A bulk donor with uniaxial chiral spin–orbit coupling, in a Zeeman field

In effective atomic units, H = ½p² + 0.4(σ_xp_x + σ_yp_y) + σ_zp_z − 0.2σ_z − 1/r, with Pauli matrices σ. Enclose E, the lowest level with J_z = L_z + σ_z/2 = −1/2, in the 3D continuum.

Bounds are rounded outwards (lower ones down, upper ones up). Gaps and percentages come from the printed numbers.

Without the attraction, H₀ has the lowest band ½p² − √((0.4p_x)² + (0.4p_y)² + (p_z − 0.2)²). At its minimum the spin lies along the field, and the energy is E₀ = −1²/2 − 0.2 = −0.7.

Absorbing the coupling into a matrix gauge field costs at most (0.16 + 0.16 + 1)/2, so the diamagnetic inequality gives E ≥ −0.5 − 0.66 − 0.2 = −1.36. Giving 0.245p² to the attraction puts its lowest level in this sector, n = 1, at −0.5/0.49. Then the band of H₀ − 0.245p² starts at −1²/1.02 − 0.2 = −301/255. Together, E ≥ −2.2009. From above, the trial function e^(−λr) with nℓ, m, spin = 1s, 0, ↓ has ⟨H⟩ = 0.5λ² − λ + 0.2, and λ = 1 gives E ≤ −0.3.

To prove E ≥ ε, show that H − ε has no negative eigenvalue. For a share t of the kinetic energy, write H − ε = [t(p² + λ²)/2 − 1/r] + W. The bracket is diagonal in the Sturmians, which are Coulomb functions with the common exponent λ and ⟨1/r⟩ = 1, here times i^ℓ. Its entries are tλn − 1, with n = radial nodes + ℓ + 1, so only the first few are negative. If W ≥ 0, then W ≥ WP(PWP)⁻¹PW for any projector P (Aronszajn), and with P on a few Sturmians that leaves a finite matrix. For one function φ, with w = ⟨s, Wφ⟩ on each Sturmian s, the determinant changes sign, so that one negative eigenvalue is lifted, if ⟨φ, Wφ⟩ + Σw²/(tλn − 1) < 0. Sturmians left out of a table have w = 0.

Take t = 0.34, λ = 1.8 and ε = −1.6. Then the band of H₀ − 0.17p² starts at −1²/1.32 − 0.2 = −158/165. That is at least ε + tλ²/2 = −1.0492, so W ≥ 0. For the single Sturmian φ with nℓ, m, spin = 1s, 0, ↓,
  Wφ = [1.188/r − 0.02 + 0.4(σ_xp_x + σ_yp_y) + σ_zp_z − 0.2σ_z]φ.
The table has each operator's element between s and φ at λ = 1. By scaling, w is their sum with the weights −0.02/1.8 ≈ −0.011111, 0.4, 1 and −0.2/1.8 ≈ −0.11111, plus 1.188 for s = φ.
s (nℓ, m, spin) | overlap | σ_xp_x + σ_yp_y | σ_zp_z | σ_z | w | tλn − 1 | w²/(tλn − 1)
1s, 0, ↓ | 1 | 0 | 0 | −1 | 1.288 | −0.388 | −4.276
2s, 0, ↓ | −√2/2 | 0 | 0 | √2/2 | −0.07071 | 0.224 | 0.02232
2p, 0, ↓ | 0 | 0 | −√2/2 | 0 | −0.7071 | 0.224 | 2.232
2p, −1, ↑ | 0 | 1 | 0 | 0 | 0.4000 | 0.224 | 0.7143
The last column and ⟨φ, Wφ⟩ = 1.288 add up to −0.019 < 0. That lifts the bracket's only negative entry, so E ≥ −1.6.

Now P takes all Sturmians with n ≤ N. The upper bound is Rayleigh–Ritz's in the same shells, with its own λ, and both are checked in interval arithmetic.
N | functions | λ | t | lower | upper | gap/binding | seconds, given λ
1 | 1 | 1.6 | 0.39 | −1.52 | −0.30 | 6.5 | 0.009
2 | 4 | 1.5 | 0.28 | −1.21 | −0.788 | 2.3 | 0.009
3 | 9 | 1.5 | 0.21 | −1.07 | −0.848 | 1.2 | 0.009
5 | 25 | 1.2 | 0.174 | −0.934 | −0.8796 | 0.29 | 0.01
7 | 49 | 1.2 | 0.147 | −0.8932 | −0.8849 | 0.044 | 0.02
10 | 100 | 1.2 | 0.14 | −0.88680 | −0.88640 | 0.0021 | 0.02
14 | 196 | 1.2 | 0.14 | −0.8865474 | −0.8865399 | 4.0e-5 | 0.04
20 | 400 | 1.2 | 0.14 | −0.886543257 | −0.886543241 | 8.6e-8 | 0.2
The binding energy obeys 0.186543241 ≤ E₀ − E ≤ 0.186543257, and relative gaps use its lower end. The earlier lower bounds fall short of the best upper one by 254% (diamagnetic inequality), 705% (shared kinetic energy) and 382% (one-function projection).

Perturbation theory from −1/2 adds 0.2 at first order, and −0.66 (ℓ = 1) at second order. Its total, −0.9600, is below the best lower bound by 39% of the binding energy.

Keeping only the lowest angular momenta, at N = 14 and the same λ, with t searched afresh:
max ℓ | its weight in ψ at N = 20 (uncertified) | lower | upper
0 | 0.4327 | −1.57 | −0.30
1 | 0.3257 | −1.19 | −0.808
2 | 0.1077 | −1.06 | −0.854
3 | 0.0749 | −0.970 | −0.8770
4 | 0.0301 | −0.930 | −0.8807

The best Ritz function's moments (uncertified), with the first trial's in brackets, are ⟨1/r⟩ ≈ 0.912 (1.00), ⟨r⟩ ≈ 1.87 (1.50), ⟨σ_xp_x + σ_yp_y⟩ ≈ −0.379 (0), ⟨σ_zp_z⟩ ≈ −0.831 (0) and ⟨σ_z⟩ ≈ −0.304 (−1.00).

Other levels, bounded the same way:
sector | level | lower | upper | level − E ≥ | ≤
J_z = 1/2 | 1 | −1.23998 | −1.23997 | −0.35344 | −0.35342
J_z = 3/2 | 1 | −0.83978 | −0.83977 | 0.04676 | 0.04678
J_z = −3/2 | 1 | −0.7645 | −0.7628 | 0.1220 | 0.1238

The sector's lowest level of H + gσ_z is concave in g, and its slope is the mean ⟨σ_z⟩. So the chords between lower bounds at ±g and E ≤ −0.886543241 enclose that mean.
g | lower at g | lower at −g | mean ≥ | ≤
0.06 | −0.925545198 | −0.910267337 | −0.7 | 0.4
0.006 | −0.888739585 | −0.885149882 | −0.37 | −0.23
0.0006 | −0.886729431 | −0.886365122 | −0.311 | −0.296